Ground state of 17 particles with the Yukawa repulsion exp(−2r)/r on an oblate spheroid

17 identical classical particles lie on the spheroid ρ² + (z/0.25)² = 1 (ρ is the distance from the z axis). Each of the 136 pairs adds v = exp(−2r)/r, with r the straight-line distance. Enclose the lowest energy E₀ over all configurations.

Bounds are rounded outwards (lower ones down, upper ones up). Gaps come from the printed bounds, and shares of the gap are rounded so that they add up.

The tangent in r² at r = 1.46 gives v ≥ 0.10934 − 0.033968r² (rounded outwards). All points lie in a ball of squared radius 1, so Σ_pairs r² ≤ 289, and E₀ ≥ 5.0. A regular 17-gon at ρ = 1 has the distances 0.367, 0.722, 1.053, 1.347, 1.596, 1.79, 1.924, 1.991. Unrounded, they give v = 1.305, 0.3263, 0.1156, 0.05014, 0.02574, 0.01556, 0.01109, 0.009355, so E₀ ≤ 31.60.

The best of 600 numerical descents (point group Cs), with its particles grouped by place on the meridian, and with distances and energies from the unrounded positions:
particles | ρ | z | azimuths φ (°) | nearest r | Σv within
2 | 0.379 | 0.231 | 77 224 | 0.624 | 0.321
12 | 1 | −0.004 to 0.01 | 0 31 61 91 120 151 181 210 240 270 301 331 | 0.51 to 0.52 | 10.770
3 | 0.42 to 0.45 | −0.224 | 16 151 285 | 0.62 | 0.924
Pairs between rows add 3.731 (1 with 2), 2.059 (1 with 3), 6.029 (2 with 3). The total, verified and rounded up, gives E₀ ≤ 23.84.

Let K(x, x′) = Σ_m K_m(s, s′) cos m(φ − φ′), s being the place on the meridian. If each K_m is a positive semidefinite form in a few functions of s, then Σ_ij K, with i = j included, is a sum of squares. Subtracting it and sharing the one-body terms among the pairs gives E₀ ≥ 136 min [v − 2K(x, x′) + W(x) + W(x′)] with W = −K(x, x)/16. With functions adapted to the trial configuration above, a semidefinite program picks K at sampled positions, and the minimum is then bounded rigorously on small cells that cover all positions. Its dual, the relaxed optimum, is a pair distribution that no configuration need have. The table gives its (uncertified) particle count and mean z in zones cut midway between the rows above. Gaps are relative to 17a|v′(a)| = 23.8, with a = 0.517 the median nearest distance.
functions for m = 0, 1, … | relaxed optimum | lower bound | gap | seconds
4 1 1 1 | 0.21 at 0.25, 16.03 at ≈0, 0.76 at −0.25 | 15.20 | 36% | 6.9
4 3 2 1 1 1 | 1.26 at 0.24, 14.43 at ≈0, 1.31 at −0.24 | 20.74 | 13% | 7.4
6 5 4 3 2 1 1 1 1 | 2.18 at 0.23, 12.65 at ≈0, 2.17 at −0.23 | 23.22 | 2.6% | 10
10 7 7 5 5 3 3 2 1 1 1 1 | 2.42 at 0.23, 12.16 at ≈0, 2.42 at −0.23 | 23.69 | 0.63% | 17
12 10 9 8 7 7 6 5 4 3 3 2 2 1 1 1 | 2.41 at 0.23, 12.17 at ≈0, 2.42 at −0.23 | 23.71 | 0.55% | 25

A harmonic costs nothing on a thin ring where its own sum vanishes. On the trial's largest row, the unrounded angles give Σ_ij cos m(φ − φ′) = 0.0001, 0.001, 0.01, 0.001, 0.004, 8×10⁻⁶, 0.01, 0.005, 0.07, 0.03, 0.02, 143.54, 0.03, 0.07 for m = 1 to 14. Of the best kernel's gap of 0.13 (with shares from unrounded values), 60% is the trial's Σ_ij K, led by m = 1 (26%), m = 0 (10%), m = 4 (9%) and m = 2 (9%). Passing from sampled positions to whole cells loses 12%, and the rest is pairs above the minimum.

The number n of particles with |z| < 0.25 cos(π/4) ≈ 0.177 is 12 in the trial and 12.17 in the best kernel's relaxed optimum. Once n is fixed, pairs with two, one or no particles there can have separate minima. For n = 12 a new kernel gives 66 × 0.17197 + 60 × 0.17516 + 10 × 0.18632 ≥ 23.72. One more kernel is made for n = 0 to 11 together and one for n = 13 to 17 together (101 s in all), and each n takes the best bound from any kernel, the earlier ones included:
n | E, at least
0 to 9 | 25.01
10 | 24.51
11 | 24.00
12 | 23.72
13 | 23.79
14 | 24.18
15 to 17 | 24.53
Bounds above 23.84 rule out all but n = 12 and 13 for a ground state. In all, 23.72 ≤ E₀ ≤ 23.84, a gap of 0.50% against the tangent's 79%.